Extinction rate of a population with splitting, gap filling and triplet annihilation

Each site of an infinite chain is empty (0) or holds a particle (1). Strings of adjacent sites change as follows:
1 → 0 at rate 1
010 → 101 at rate 1
101 → 111 at rate 1.5
111 → 000 at rate 1
Bound the gap α above the empty state: the supremum of the rates at which the mean particle number decays exponentially from every finite start.

Bounds are rounded outwards (lower ones down, upper ones up). The percentage width comes from the printed bounds.

Let [w] count the occurrences of a pattern w, with * for any site, and let a prime denote the expected rate of change. Empty sites can be eliminated, as in [10] = [1] − [11]. Then
[1]′ = −2[11] + 1.5[1*1] − 3.5[111]
[11]′ = −2[11] + 5[1*1] − 7[111] − [1*11] − [11*1]
[1*1]′ = [1] − 2[11] − 4[1*1] + 2[111] + 2[1**1] + 1.5[1*11] + 1.5[11*1] − 7[1111] − [1**11] − [11**1]
[111]′ = 1.5[1*1] − 5.5[111] + 2.5[1*11] + 2.5[11*1] − 7[1111] − 2[11*11]

Lower bounds. These equations need not close. It is enough to find a combination F, at least a multiple of the particle number, with F′ ≤ −γF in every finite configuration; then α ≥ γ.
- F = [1] has F′ = −2[11] + 1.5[1*1] − 3.5[111]. On the configurations 1, 11, 101, 111, 1001, 1011, 1101, 1111, −F′/F is 0, 1.00, −0.75, 2.00, 0, 0.17, 0.17, 2.50. In general −F′ + 1.5F = 3.5[11] + 1.5[001] + 2[111] ≥ 0, which does not show decay.
- F = 2[1] − [11] = [1] + [01] has F′ = −2[11] − 2[1*1] + [1*11] + [11*1]. On the configurations 1, 11, 101, 111, 1001, 1011, 1101, 1111, −F′/F is 0, 0.67, 0.50, 1.50, 0, 0.60, 0.60, 1.60. In general −F′ = 2[11] + [0101] + 2[0111] + [1010] ≥ 0, which does not show decay.
- F = 30[1] − 18[11] − 9[1*1] + 7[111] = 10[1] + 11[01] + 9[001] + 2[011] has F′ = −9[1] − 6[11] + 1.5[1*1] − 35.5[111] − 18[1**1] + 22[1*11] + 22[11*1] + 14[1111] + 9[1**11] + 9[11**1] − 14[11*11]. On the configurations 1, 11, 101, 111, 1001, 1011, 1101, 1111, −F′/F is 0.30, 0.57, 0.32, 1.40, 0.60, 0.44, 0.44, 1.32. In general −F′ − 0.3F = 0.6[11] + 1.4[111] + 1.2[0101] + 26[0111] + 8[1001] + 2.8[1100] + 8[00011] + 9[00111] + 9[01001] + 4[01011] + 4[01111] + [10010] + 9[11100] ≥ 0, so α ≥ 0.3.

Upper bounds. Ending the process once its particles span more than 3 sites only speeds the decay. The shapes 1, 11, 101, 111 then have the generator G = [[−2,0,1,0], [2,−2,0,0], [2,0,−5.5,1.5], [0,2,1,−4]]. The vector f = (3, 6, 3, 5) has −Gf = (3, 6, 3, 5) ≤ 1.00f, so α ≤ 1.00. Widths 2, 4, 6, 9, 12 with f optimized give 2.00, 0.701, 0.573, 0.5430, 0.5380 (the last in 4 s).

An F with F′ ≥ −γF likewise gives α ≤ γ. Linear programs over the patterns up to each length, verified in integers, give:
length | α ≥ | α ≤ | seconds
1 | fails (≈ −1.5) | 4.00 | 0.2
2 | none | 1.50 | 0.2
3 | 0.313 | 1.06 | 0.2
4 | 0.394 | 0.866 | 0.2
5 | 0.493 | 0.660 | 0.3
6 | 0.5292 | 0.589 | 0.7
8 | 0.5365 | 0.551 | 13

So 0.5365 ≤ α ≤ 0.5380, a width of 0.28% of the upper bound. Of the lengths tried, 3 is the first to prove exponential extinction.